Bounds on ground-state correlations in the t–J–V model on the ladder with decorated rungs at n = 7/9

Spin-½ electrons move on an infinite one-dimensional lattice with sites A, B and C in each cell, and the operators c are projected so that no site is doubly occupied. Each cell's bonds, with the far end's cell offset in brackets, are of two types:
  α (legs): A–A(1), C–C(1), with t = 1, J = 1
  β (rungs): A–B, B–C, with t = 1.5, J = 2.25
Coordination numbers are 3 for A and C, and 2 for B.

  H = Σ_bonds [−t T_ij + V n_i n_j + J(S_i·S_j − (1/4) n_i n_j)],

with T_ij = Σ_σ (c†_iσ c_jσ + h.c.), n_i = n_i↑ + n_i↓ and S_i the spin at i. Here V = 0.5. There are n = 7/9 electrons per site, or 7/3 per cell, and e is the ground-state energy per site. What can be proved about ⟨S(A0)·S(B0)⟩ and ⟨T(A0,A1)⟩ and about other local means, in any ground state averaged over the translations and point symmetries of H? Sites are named by position, so B1 is site B of cell 1.

Bounds and proved ranges are rounded outwards (lower ends down, upper ends up), and a tiny safety margin can shift even round values. Percentages and ratios come from the printed numbers.

Averaging also over spin rotations changes none of the means bounded here. The state's expectation values (moments) have the given density, and obey four more kinds of constraint. Minimizing and maximizing a mean over all symmetric moments that do so is a semidefinite program, whose dual certifies the range.

Positivity: ⟨O†O⟩ ≥ 0 for every O on one bond, and for all linear combinations of the following. Operators are taken from windows: those of radius 0 to 7, counted in bonds, around the site A0 hold 1, 4, 9, 15, 21, 27, 33 and 39 sites. The largest supplies c_i. That of radius 2 supplies S_i; n_i; c†_i c_j; c_i c_j; ñ_i c_j; S_i c_j; S_i S_j. Here a pair i, j is a bond; ñ_i = n_i − 2/3. Adjoints and all spin components are included. Positivity is also imposed for all O on the sites A0 B0 C0 A1. These involve 580 moments and give e ≥ −1.164.

Energy: a ground state lies below every trial state. Uncorrelated sites, filled at random, have energy 49/648. A Fermi sea with one fixed spin direction on each site in a tripled cell (a net spin of 0.06 per site, densities that differ by up to 0.63 on equivalent sites) gives e ≤ −0.577. Matrix-product states of bond dimension 16, 40 and 100 give e ≤ −1.023, −1.035 and −1.040. So the moments' energy is held below −1.040.

Stationarity: ⟨[H, O]⟩ = 0 for every number-conserving O. A search among O of low degree gave ten independent equations with no new moments, raising the bound to −1.161. An example follows. We write S_ij = ½ c†_i σ c_j + h.c. (σ being the Pauli matrices).
O = Σ_σ c†_iσ c_jσ − h.c., with i = B0, j = A0, gives after merging equivalent terms
  −3⟨n(A0)⟩ + 3⟨n(B0)⟩ − 1.5⟨T(A0,C0)⟩ + 2⟨T(B0,A1)⟩ − 0.0625⟨n(A0) T(B0,C0)⟩ + 0.75⟨n(B0) T(A0,C0)⟩ + 2.25⟨S(A0)·S(B0,C0)⟩ − 3⟨S(B0)·S(A0,C0)⟩ − ⟨n(A0) T(B0,A1)⟩ − 0.5⟨n(A1) T(A0,B0)⟩ + 4⟨S(A0)·S(B0,A1)⟩ − 2⟨S(A1)·S(A0,B0)⟩ = 0.
From the best trial state's unrounded means these terms are about −2.18, 2.64, −0.38, 0.07, −0.02, 0.17, −0.39, 0.54, −0.02, −0.13, −0.36 and 0.06, which cancel to two decimals. Without stationarity, the moments found at the lowest and highest ⟨S(A0)·S(B0)⟩ make it 1.02 and −0.17.

Stability: the state is a ground state of H − μN for some chemical potential μ, so ⟨O†[H − μN, O]⟩ ≥ 0. This is imposed for linear combinations of one-site operators from the window of radius 2. Since μ is unknown, they have to conserve N. For Hermitian O it is the sum rule ⟨[O, [H, O]]⟩ ≥ 0:
  O = n(A0) gives 1.5⟨T(A0,B0)⟩ + 2⟨T(A0,A1)⟩ ≥ 0;
  O = Sᶻ(A0) gives 0.375⟨T(A0,B0)⟩ − 1.5⟨S(A0)·S(B0)⟩ + 0.5⟨T(A0,A1)⟩ − (4/3)⟨S(A0)·S(A1)⟩ ≥ 0.

The table has the proved ranges as constraints are added, and then as some are weakened again.
constraints | ⟨S(A0)·S(B0)⟩ | ⟨T(A0,A1)⟩ | seconds
single bonds and energy | −0.584 to −0.059 | −0.376 to 0.667 | <0.1
positivity and energy | −0.410 to −0.179 | 0.093 to 0.578 | 2
+ stationarity | −0.400 to −0.189 | 0.096 to 0.550 | 2
+ stability | −0.400 to −0.189 | 0.096 to 0.550 | 2
all four, with the mean-field ceiling −0.577 | −0.417 to 0.111 | −0.001 to 0.570 | 2
no energy ceiling | −0.417 to 0.118 | −0.001 to 0.570 | 2
no energy ceiling and no stability | −0.417 to 0.195 | −0.567 to 0.570 | 2
For ⟨S(A0)·S(B0)⟩, stationarity narrows the range by 8.7%. With no ceiling it is 2.5 times as wide, and there stability cuts 13% of the range. For ⟨T(A0,A1)⟩, stationarity narrows the range by 6.4%. With no ceiling it is 1.3 times as wide, and there stability cuts 50% of the range.

With all constraints, the proved ranges are these, beside uncertified values.
mean | bonds apart | proved range | best trial state | mean field
⟨n(A0)⟩ | 0 | 0.681 to 0.811 | 0.727 | 0.733
⟨n(B0)⟩ | 0 | 0.711 to 0.971 | 0.879 | 0.867
⟨T(A0,A1)⟩ | 1 | 0.096 to 0.550 | 0.354 | 0.208
⟨T(A0,B0)⟩ | 1 | 0.088 to 0.447 | 0.298 | 0.220
⟨T(A0,A2)⟩ | 2 | −0.440 to 0.443 | 0.015 | 0.000
⟨T(A0,B1)⟩ | 2 | −0.202 to 0.271 | 0.033 | −0.036
⟨T(A0,C0)⟩ | 2 | −0.373 to 0.552 | 0.256 | 0.133
⟨S(A0)·S(B0)⟩ | 1 | −0.400 to −0.189 | −0.346 | −0.143
⟨S(A0)·S(A1)⟩ | 1 | −0.293 to 0.064 | −0.064 | −0.083
⟨S(A0)·S(B1)⟩ | 2 | −0.205 to 0.146 | −0.00009 | 0.072
⟨S(A0)·S(C0)⟩ | 2 | −0.182 to 0.158 | 0.026 | 0.151
⟨S(A0)·S(A2)⟩ | 2 | −0.318 to 0.250 | −0.014 | −0.075
⟨n(A0) n(B0)⟩ | 1 | 0.525 to 0.692 | 0.619 | 0.648
⟨n(A0) n(A1)⟩ | 1 | 0.365 to 0.668 | 0.485 | 0.469
⟨n(A0) n(C0)⟩ | 2 | 0.370 to 0.663 | 0.504 | 0.603
⟨n(A0) n(B1)⟩ | 2 | 0.529 to 0.700 | 0.631 | 0.609

The sign of the spin correlation is antiferromagnetic for ⟨S(A0)·S(B0)⟩, and left open for ⟨S(A0)·S(A1)⟩, ⟨S(A0)·S(B1)⟩, ⟨S(A0)·S(C0)⟩ and ⟨S(A0)·S(A2)⟩. The ranges exclude the mean-field value of ⟨S(A0)·S(B0)⟩. The energy itself is known to 11% of the 1.116 gained over the uncorrelated sites: −1.161 ≤ e ≤ −1.040.